Rydberg blockade on a 12-site patch of the triangular lattice, at detuning Δ = 0

12 atoms sit on a triangular grid of spacing 1 (dots are empty):
 .   1   2   .
   3   4   5
 6   7   8   9
  10  11  12
A radius of 1.3 blockades 24 pairs: 1–2, 1–3, 1–4, 2–4, 2–5, 3–4, 3–6, 3–7, 4–5, 4–7, 4–8, 5–8, 5–9, 6–7, 6–10, 7–8, 7–10, 7–11, 8–9, 8–11, 8–12, 9–12, 10–11, 11–12. No such pair may be doubly excited. In units of half the Rabi frequency, H = −Σ σˣᵢ − Δk on the allowed configurations, where k counts excited atoms and Δ = 0. Bound the lowest energy E₀.

Bounds, including those on Hψ/ψ, ⟨k⟩ and the cliques' levels, are rounded outwards (lower ones down, upper ones up). Widths come from the printed bounds.

Keeping the blockade only inside the cliques {1}, {2,4,5}, {3,6}, {7,10,11}, {8,9,12} enlarges the space, which can only lower the energy. Each clique is then a superatom whose drive grows as √size, with lowest level −√3 > −1.733, −√2 > −1.415 and −√1 = −1, so E₀ ≥ −3×1.733 − 1.415 − 1 = −7.614.

Off-diagonal elements are ≤ 0, so E₀ ≥ min Hψ/ψ for any ψ > 0 (Barta). The N(k) configurations with k excitations leave at most F(k) atoms free to be excited. Take ψ = 0.58ᵏ. Then Hψ/ψ (last column) is lowest for an excited set that leaves the most free:
k | N | such a set | its free atoms | F | −k/0.58 − 0.58F ≥
0 | 1 | {} | {1…12} | 12 | −6.96
1 | 12 | {1} | {5…12} | 8 | −6.37
2 | 42 | {1,5} | {6,7,10,11,12} | 5 | −6.35
3 | 48 | {1,5,12} | {6,7,10} | 3 | −6.92
4 | 12 | {1,5,6,11} | {} | 0 | −6.9
So this ψ gives E₀ ≥ −6.96. From above, ψ = 0.55ᵏ weights the rows by N×0.3025ᵏ ≈ 1, 3.63, 3.84, 1.33, 0.100. The unrounded weights give ⟨k⟩ ≥ 1.585, so E₀ ≤ −(2/0.55)⟨k⟩ ≤ −5.76.

Now let ψ be any function of k. Barta gives E₀ ≥ −6.56 if every ratio r(k) = ψ(k+1)/ψ(k) has F(k)r(k) ≤ 6.56 − k/r(k−1). Rounding each down:
  r(0) = 6.56/12 → 0.546
  r(1) = (6.56 − 1/0.546)/8 → 0.591
  r(2) = (6.56 − 2/0.591)/5 → 0.635
  r(3) = (6.56 − 3/0.635)/3 → 0.611
and finally 6.56 − 4/0.611 ≈ 0.013 ≥ 0. This is a tridiagonal eigenproblem with squared off-diagonals (k+1)F(k) = 12, 16, 15, 12. Rayleigh's upper bound replaces F(k) by its mean (k+1)N(k+1)/N(k), giving 12, 2²×42/12 ≈ 14.0, 3²×48/42 ≈ 10.3, 4²×12/48 ≈ 4.00.

Barta's and Rayleigh's bounds, each optimized separately, with parameters counted after symmetry and widths relative to the 5.885 that driving provably gains:
  ψ(k), from the two tridiagonal eigenvalues (4 parameters): [−6.5575, −5.7875], 13%
  a factor per excited atom (3 parameters): [−6.9283, −5.8526], 18%
  × a function of k (6 parameters): [−6.2921, −5.8622], 7.3%
  × a factor per free atom (9 parameters): [−5.9709, −5.8839], 1.5%
  × pair factors at distance 2 in the blockade graph (13 parameters): [−5.9423, −5.8842], 0.99%
  eigenvector (all 115 configurations): [−5.8851, −5.8850]

Eigenvectors also give E₀ ≥ −5.4945 at Δ = −0.25 and −6.3142 at 0.25. By concavity in Δ, the ground state's ⟨k⟩ lies between 4(5.885 − 5.4945) = 1.562 and 4(6.3142 − 5.885) = 1.7168.